Lower bounds from spin-reflection positivity for a 10-site piece of the square lattice in the Hubbard model

The sites, with one orbital each, lie on a square grid:

     1   2
     3   4
 5   6   7   8
     9  10

The 12 nearest-neighbour bonds are 1–2, 3–4, 5–6–7–8, 9–10, 1–3, 2–4, 3–6, 4–7, 6–9 and 7–10. The Hamiltonian is H = −t Σ hᵢⱼ + U Σ nᵢ↑nᵢ↓, where hᵢⱼ = Σσ (c†ᵢσ cⱼσ + h.c.) hops along a bond. Here t = 1 and U = 6, so energies are in units of t.

E(M) is the lowest energy of this finite lattice model with 10 electrons and Sᶻ = M, that is, with total spin at least M. We certify these energies and the spin gap.

Bounds are rounded outwards (lower ones down, upper ones up), unless marked ≈. Differences and percentages come from the printed numbers, and errors marked < are rounded up.

Sites 1, 4, 6, 8 and 10 form one sublattice, against five in the other, and we start from half the difference, M = 0. Exchange particles and holes for the down spins, with a sign on one sublattice. A state becomes a 252×252 matrix W, indexed by the occupations a of five up electrons and b of five down holes. H acts as L(W) = TW + WT + D∘W, where T is the spinless hopping, ∘ multiplies entries, and D(a, b) = 30 − 6a·b. The cross term is minus a Gram matrix.

Replacing a Hermitian W by |W| can't raise that term and changes no other, so some lowest state has W₀ ⪰ 0 (Lieb). If W ≻ 0 and L(W) ⪰ eW, then E(0) tr(W₀W) = tr(W₀L(W)) ≥ e tr(W₀W). This matrix form of Barta's bound needs only 252×252 factorizations for 63,504 amplitudes. The one-electron levels are ±2.764, ±1.694, ±1.061, ±0.604 and 0 (twice). W = 1 has L(W) = 2T, so the lowest five give e ≈ 2×(−6.123) = −12.246. The best determinant found gives −3.71700 and a converged Lanczos vector −4.53135. Errors below are measured from the latter, as shares of the correlation energy between the two, 0.81435.

The matrix exp(−βT) is a projected spin-density-wave state, and multiplying its entries by exp(−gD), a Gutzwiller factor, keeps it positive. With tr W² = 1 and δ = 10⁻⁷ added to the diagonal, the largest e and the Rayleigh quotient bracket E(0) (a dash is below −100):

β | g = 0 | g = 0.05 | g = 0.1 | g = 0.2 | g = 0.3
0.15 | [−7.9, −2.9] | [−8.9, −2.4] | [−9.6, −1.8] | [−10.7, −1.1] | [−11.4, −0.6]
0.3 | [−7.7, −3.96] | [−6.5, −3.69] | [−7.6, −3.1] | [−9.4, −2.0] | [−10.6, −1.1]
0.4 | [−21, −3.91] | [−5.8, −4.04] | [−6.6, −3.68] | [−8.7, −2.5] | [−10.1, −1.5]
0.7 | [–, −2.6] | [−19, −3.91] | [−5.7, −4.26] | [−7.2, −3.4] | [−9.0, −2.2]
1.5 | [–, 0.1] | [−43, −2.3] | [−16, −3.74] | [−7.6, −4.03] | [−8.4, −2.8]
3 | [–, 1.4] | [−56, −1.3] | [−25, −3.0] | [−12.3, −3.94] | [−11.1, −3.0]

The best lower bound here, at β = 0.7 and g = 0.1, errs by 144%, and the best upper bound, at the same point, by 33%. Lanczos vectors grown from W = 1 needn't be positive, so δ is tuned for their lower bounds.

steps | least eigenvalue of W | δ | E(0) ≥ | error | E(0) ≤ | error
4 | −0.003 | 0.03 | −6.09 | 191% | −4.055 | 58%
8 | −0.005 | 0.03 | −6.35 | 223% | −4.400 | 16%
12 | −0.002 | 0.01 | −6.07 | 189% | −4.505 | 3.2%
16 | 0.001 | 0.003 | −5.12 | 72% | −4.5278 | 0.44%
24 | 5×10⁻⁴ | 0.001 | −4.93 | 49% | −4.53129 | 0.0074%
32 | 6×10⁻⁴ | 3×10⁻⁵ | −4.545 | 1.7% | −4.53135 | <0.002%

After 102 Lanczos steps, W's eigenvalues begin 0.459, 0.458, 0.256, 0.256 and 0.185. With δ = 10⁻⁷ it proves −4.53138 ≤ E(0) ≤ −4.53135, in 0.2 s. Other sectors go the same way.

M | size of W | free electrons | E(M) ≥ | E(M) ≤ | E(M) − E(M − 1)
0 | 252 | −12.246 | −4.5314 | −4.5313 | –
1 | 210 | −12.246 | −4.3310 | −4.3309 | [0.2003, 0.2005]
2 | 120 | −11.038 | −3.9276 | −3.9275 | [0.4033, 0.4035]
3 | 45 | −8.916 | −3.1694 | −3.1693 | [0.7581, 0.7583]
4 | 10 | −5.528 | −1.9772 | −1.9771 | [1.1921, 1.1923]
5 | 1 | 0.000 | 0.0000 | 0.0000 | [1.9771, 1.9772]

So the ground state is a singlet, and the lowest state of higher spin is 0.2003 to 0.2005 above it, against 0.000 for free electrons.